Vibrational levels v = 0 to 6 of ⁹Be⁷⁵As

The ⁴Σ⁻ state of ⁹Be⁷⁵As, not rotating and with electron spin ignored, is modelled in cm⁻¹ on the whole line by

H = −6.056 d²/dx² + V, V = 10470y² + 1200y³ − 1500y⁴ − 1600y⁵ + 200y⁶, y = 1 − e⁻ˣ < 1.

Here x = 1.7(r − 2.208) for a bond length r in Å, and the reduced mass 8.0445 u gives the kinetic coefficient K = 6.056. V was fitted to CCSD(T)/def2-TZVPP energies from 1.88 to 2.74 Å (rms error 7 cm⁻¹ about its unrounded minimum) and made to keep a single well outside that range; the rounded numbers define H.

Enclose the eigenvalues E₀ < … < E₆. Could a single Morse curve have these 7 levels? All claims are about this model, not about experiment.

Bounds, including derived ones and any figure marked "at least", are rounded outwards (lower ones down, upper ones up). Unless stated otherwise, widths and differences come from the printed numbers.

A lower bound on E₆ from a trial function needs one on E₇ first. The Morse curve M = 8770y² lies under V, since V − M ≈ 1700y² + 1200y³ − 1500y⁴ − 1600y⁵ + 200y⁶ is never negative for y ≤ 1 (Sturm's theorem). Its levels, 460.917(v + ½) − 6.056(v + ½)², are lower bounds by the min–max principle: E₀ ≥ 228.9, E₁ ≥ 677.7, E₂ ≥ 1114.4, E₃ ≥ 1539.0, E₄ ≥ 1951.4, E₅ ≥ 2351.8, E₆ ≥ 2740.0 and E₇ ≥ 3116.2.

As trial functions take φ_v = exp(−(40.7 − v)x − 40.9e⁻ˣ) L_v^(81.4 − 2v)(81.8e⁻ˣ), with L a Laguerre polynomial. They are the eigenfunctions of a Morse curve close to 10131(y + 0.00733)², and their mean energies ε and variances σ² are rational. Kato's inequalities, ε − σ²/(β − ε) ≤ E_v ≤ ε + σ²/(ε − α) for E_(v−1) ≤ α < ε < β ≤ E_(v+1), pass each level's best bound so far to its neighbour. Going down, the first step is 2993.641 − 622.63/(3116.2 − 2993.641) for E₆. Going up from E₀ ≤ 250.09, the first step is 740.461 + 307.4/490.371 for E₁.

v | ε | σ² | lower | upper
0 | 250.087 | 170.8 | 249.73 | 250.09
1 | 740.461 | 307.4 | 739.81 | 741.09
2 | 1217.914 | 279.7 | 1217.31 | 1218.51
3 | 1682.186 | 252.2 | 1681.62 | 1682.73
4 | 2133.039 | 292.3 | 2132.36 | 2133.69
5 | 2570.256 | 416.1 | 2569.26 | 2571.21
6 | 2993.641 | 622.63 | 2988.56 | 2995.12

Lehmann's method uses all functions at once: if (H − λ)(H − 3116.2) is negative on a j-dimensional space, at least j levels lie between λ and 3116.2, and as at most 7 lie below that, E_(7−j) > λ. Take exp(−(34.7 + k)x − 40.9e⁻ˣ) for k = 0, …, N − 1, which span φ₀ to φ₆ at N = 7. With Ritz values from above, the widths for some of the levels, in parts per million of the fundamental (490.7 cm⁻¹), are as follows. The first row is the table above, and the others are taken before rounding. Only the first row's time includes optimizing the exponents.

functions | E₀ | E₁ | E₃ | E₄ | E₅ | E₆ | time
one each | 730 | 2600 | 2300 | 2700 | 4000 | 13000 | 700 ms
N = 7 | 0.029 | 1.9 | 180 | 450 | 1200 | 8700 | 10 ms
N = 11 | <0.001 | <0.001 | 0.0045 | 0.017 | 0.77 | 720 | 10 ms
N = 15 | <0.001 | <0.001 | <0.001 | <0.001 | 0.0037 | 0.86 | 20 ms

Combining the same 7 functions divides the width by 25000 for E₀, and by 1.5 for E₆. For v = 2 and 3, ε is provably below E_v (by up to 0.066), so the mean alone would have been a false upper bound. The best of these enclosures for ⁹Be⁷⁵As, rounded outwards, are:

v | E_v | E_v − 2E_(v−1) + E_(v−2)
0 | [249.78721, 249.78722] | –
1 | [740.45419, 740.45420] | –
2 | [1217.98000, 1217.98001] | [−13.14119, −13.14115]
3 | [1682.20653, 1682.20654] | [−13.29930, −13.29926]
4 | [2132.96271, 2132.96272] | [−13.47037, −13.47033]
5 | [2570.06664, 2570.06665] | [−13.65227, −13.65223]
6 | [2993.32771, 2993.32814] | [−13.84288, −13.84242]

A Morse spectrum has equal second differences, so these levels are not one. Extrapolating it from the lowest three gives 15E₂ − 24E₁ + 10E₀ for v = 6. That lies in [2996.67130, 2996.67179], and is too high by at least 3.3 cm⁻¹.

Gaps and ratios use the printed bounds unless stated. Intermediate decimals and uncertified values are each rounded from full precision.